Bottom of the lowest band, from local energies, in a hexagonal lattice with plane group p31m

A particle in the infinite continuum has H = −∇² + V, where

V = C₁ − 0.6 C₂ + 0.8 C₃
C₁ = cos x + cos y + cos(x − y)
C₂ = sin(2x − y) − sin(x − 2y) − sin(x + y)
C₃ = cos 2x + cos 2y + cos(2x − 2y)

The coordinates are the phases bᵢ·r of the cell's reciprocal basis, so ∇² = ∂x² + ∂x∂y + ∂y², with energies in units of ħ²b₁²/2m. Reciprocal vectors G = (h, j) have integer entries, and |G|² = h² + hj + j². Bound the least energy E₀, which is measured from V's mean.

Bounds are rounded outwards (lower ones down, upper ones up). Percentages come from the printed numbers.

Term by term V ≥ −(1×3 + 0.6×3 + 0.8×3) = −7.2, and subdividing the cell proves V ≥ v = −2.71. To improve on E₀ ≥ −2.71, write H = (∇ + ∇S)†·(∇ + ∇S) + ε, with S real and periodic. Here ε = V + ∇²S − |∇S|² is the local energy of exp(−S). The first term is nonnegative and annihilates exp(−S), so min ε ≤ E₀ ≤ max ε (Barta).

Build S from C₁, C₂ and C₃. Each symmetrized wave C below has −∇²C = tC, so its coefficient in ∇Cᵢ·∇Cⱼ is that in CᵢCⱼ times (tᵢ + tⱼ − t)/2.

wave | t | size at most
C₁ | 1 | 3
C₂ | 3 | 3
C₃ | 4 | 3
C₄ = cos(2x − y) + cos(x − 2y) + cos(x + y) | 3 | 3
C₅ = cos(3x − 2y) + cos(3x − y) + cos(2x − 3y) + cos(2x + y) + cos(x − 3y) + cos(x + 2y) | 7 | 6
C₆ = sin(3x − 2y) + sin(3x − y) − sin(2x − 3y) − sin(2x + y) − sin(x − 3y) − sin(x + 2y) | 7 | 6
C₇ = cos 3x + cos 3y + cos(3x − 3y) | 9 | 3
C₈ = cos(4x − 2y) + cos(2x − 4y) + cos(2x + 2y) | 12 | 3
C₉ = sin(4x − 3y) + sin(4x − y) − sin(3x − 4y) − sin(3x + y) − sin(x − 4y) − sin(x + 3y) | 13 | 6
C₁₀ = cos 4x + cos 4y + cos(4x − 4y) | 16 | 3

C₁² = 3/2 + C₁ + C₄ + (1/2) C₃, so |∇C₁|² = 3/2 + (1/2) C₁ − (1/2) C₄ − (1/2) C₃
C₁C₂ = (1/2) C₆, so ∇C₁·∇C₂ = −(3/4) C₆
C₁C₃ = (1/2) C₁ + C₄ + (1/2) C₅ + (1/2) C₇, so ∇C₁·∇C₃ = C₁ + C₄ − (1/2) C₅ − C₇
C₂² = 3/2 − C₄ + C₇ − (1/2) C₈, so |∇C₂|² = 9/2 − (3/2) C₄ − (3/2) C₇ + (3/2) C₈
C₂C₃ = −(1/2) C₆ + (1/2) C₉, so ∇C₂·∇C₃ = −(3/2) C₉
C₃² = 3/2 + C₃ + C₈ + (1/2) C₁₀, so |∇C₃|² = 6 + 2 C₃ − 2 C₈ − 2 C₁₀

For S = s₁C₁ + s₂C₂ + s₃C₃, ε has mean −1.5 s₁² − 4.5 s₂² − 6 s₃², and its terms include C₁ times 1 − s₁ − 0.5 s₁² − 2 s₁s₃, C₂ times −0.6 − 3 s₂ and C₃ times 0.8 − 4 s₃ + 0.5 s₁² − 2 s₃².

The coefficients 1, −0.2 and 0.2 would make ∇²S cancel V. Tuned for a term-by-term estimate, S = 0.22 C₁ − 0.2 C₂ + 0.18 C₃ gives
ε = −0.447 + 0.6766 C₁ + 0.0394 C₃ + 0.005 C₄ + 0.0396 C₅ − 0.066 C₆ + 0.1392 C₇ + 0.0048 C₈ − 0.108 C₉ + 0.0648 C₁₀.
The waves add up to at most 4.0710 in size, so E₀ ≥ −4.518, which is no better than v.

Tuned for the true minimum, S = 0.44 C₁ − 0.093 C₂ + 0.15 C₃ gives
ε = −0.4643205 + 0.3312 C₁ − 0.321 C₂ + 0.2518 C₃ − 0.0222265 C₄ + 0.066 C₅ − 0.06138 C₆ + 0.1449735 C₇ + 0.0320265 C₈ − 0.04185 C₉ + 0.045 C₁₀.
At (0, 3π/2), ε ≈ −1.134, and subdivision proves −1.188 ≤ ε ≤ 2.29 everywhere.

Since min ε is concave in S, it can be maximized numerically, and then proved by subdivision. The listed waves join S in order of their terms' sizes in the last ε above. The shortfall is measured from the upper end of −0.88951 ≤ E₀ ≤ −0.88950, which Ritz's method and a Schur complement give in 490 fully symmetric functions (the ground state is positive, so it has that symmetry).

waves in S | rounded coefficients of C₁, C₂, C₃ | E₀ ≥ | relative shortfall | time
C₁, C₂ and C₃ | 0.44, −0.094, 0.15 | −1.185 | 33% | 48 ms
+ C₅, C₇ | 0.48, −0.097, 0.16 | −1.075 | 21% | 68 ms
+ C₆, C₉, C₁₀ | 0.48, −0.13, 0.18 | −1.028 | 16% | 0.1 s
+ C₄, C₈ | 0.53, −0.15, 0.18 | −0.937 | 5.3% | 0.2 s
+ 10 more from the previous row's ε | 0.56, −0.16, 0.19 | −0.906 | 1.9% | 0.9 s
+ 20 more from the previous row's ε | 0.57, −0.17, 0.19 | −0.8918 | 0.26% | 3.1 s

The dual of the first row minimizes the energy over densities subject only to the uncertainty relation ⟨−∇²⟩ ≥ (1/4) ⟨C₁⟩²/⟨3/2 + (1/2) C₁ − (1/2) C₄ − (1/2) C₃⟩ and those for other mixtures of C₁, C₂ and C₃. These means are uncertified:

mean of | relaxed density | ground state
C₁ | −0.92 | −0.89
C₂ | 0.27 | 0.25
C₃ | −0.68 | −0.41
−∇² | 0.45 | 0.48

Second-order perturbation theory gives −1²×(3/2)/1 − 0.6²×(3/2)/3 − 0.8²×(3/2)/4 ≈ −1.920, which is provably too low, by about 116% of |E₀|.